Two electrons in a harmonic trap with a dimple, in one dimension

Two electrons (ħ = m = 1) move in the continuum on the whole line, in the potential v(x) = 0.5x² − 2 exp(−x²). They have the softened Coulomb repulsion w(r) = 1/√(r² + 0.25). E is the lowest singlet, and E′ the lowest triplet.

Bounds, including those on v, orbital energies and Onsager's cost, are rounded outwards (lower ones down, upper ones up). Gaps and the percentage recovered come from the printed numbers.

Cutting the line at ±5 with Neumann conditions can only lower E, and v ≥ 12.499 outside. With one or two electrons out there, their repulsion dropped and the rest bounded as below, the energy is at least −1.019 + 12.499 = 11.480 or 2 × 12.499 = 24.998. So a lower bound for |x| < 5 holds on the whole line, up to 11.480.

Inside the cuts, orbitals 1 to 5 have energies of at least −1.019, 0.684, 1.973, 3.072, 4.124. Dropping w gives E ≥ −2 × 1.019 = −2.038.

Onsager: w is positive definite, so the two electrons with countercharges 0.9 and 0.9 at −0.5 and 0.5 have energy ≥ 0, self-terms included. In place of their repulsion, v gains 0.9w(|x + 0.5|) + 0.9w(|x − 0.5|), at a cost of ½(2 + 0.9² + 0.9²)w(0) + 0.81w(1) ≤ 4.345. The new levels inside the cuts give E ≥ 2 × 1.401 − 4.345 = −1.543, recovering 38% of w's effect (about 1.32).

A preliminary trial state gives E ≤ −0.71. Bazley's inequality w ≥ P[P(w + c)⁻¹P]⁻¹P − c holds for any projection P and shift c > 0. If P keeps the orbital products with energy under the cutoff −0.71 + c, all others stay at or above −0.71, and a finite matrix gives the bound. For the orbitals (1,1) alone, ⟨w⟩ ≈ 1.376 would become 1/0.3570 − 1.5 ≈ 1.301 at c = 1.5. The cutoff 0.79 keeps (1,1) and (1,2), where 1/(w + 1.5) ≈ [[0.357, 0], [0, 0.368]]. From unrounded entries and orbital energies, H becomes [[−0.7352, 0], [0, 0.8833]], which gives −0.736. The best trial state's main configurations in the first eight orbitals have these uncertified weights.
orbitals | energy | in that matrix's lowest state | in the best trial state
(1,1) | −2 × 1.019 = −2.038 | 1.0000 | 0.9820
(1,3) | −1.019 + 1.973 = 0.954 | left out | 0.0100
(2,2) | 2 × 0.684 = 1.368 | left out | 0.0067
(2,4) | 0.684 + 3.072 = 3.756 | left out | 0.0005
(1,5) | −1.019 + 4.124 = 3.105 | left out | 0.0003
all others | – | under 0.0005 | 0.0005

Rayleigh–Ritz with walls at ±5 gives upper bounds, and gaps are relative to w's effect, 1.32.
c | cutoff | Neumann states | lower | upper | gap | time
1.5 | 0.79 | 2 | −0.736 | −0.660 | 5.8% | 20 ms
3 | 2.29 | 5 | −0.721 | −0.706 | 1.1% | 20 ms
7 | 6.29 | 17 | −0.7158 | −0.7136 | 0.17% | 20 ms
15 | 14.29 | 61 | −0.71504 | −0.71468 | 0.027% | 30 ms
30 | 29.29 | 188 | −0.714959 | −0.714931 | 0.0021% | 60 ms
At the fixed cutoff 14.29, c = 0.75 gives −0.71753, c = 7.5 gives −0.71532, c = 15 gives −0.71504 and c = 16.5 gives only the omitted states' 14.29 − 16.5 = −2.21. Altogether −0.714959 ≤ E ≤ −0.714931.

The same method encloses the other state.
state | bound without w (inside the cuts) | main orbitals and weight | lower | upper | minus E
lowest triplet | −0.335 | (1,2), 99% | 0.465389 | 0.465404 | [1.180320, 1.180363]

Other repulsions give:
w | E | E′ − E
0.1/√(r² + 0.25) | [−1.89924, −1.89923] | [1.64757, 1.64759]
0.25/√(r² + 0.25) | [−1.69544, −1.69543] | [1.56632, 1.56634]
0.5/√(r² + 0.25) | [−1.36117, −1.36115] | [1.43358, 1.43361]
1.5/√(r² + 0.25) | [−0.10274, −0.10269] | [0.94760, 0.94768]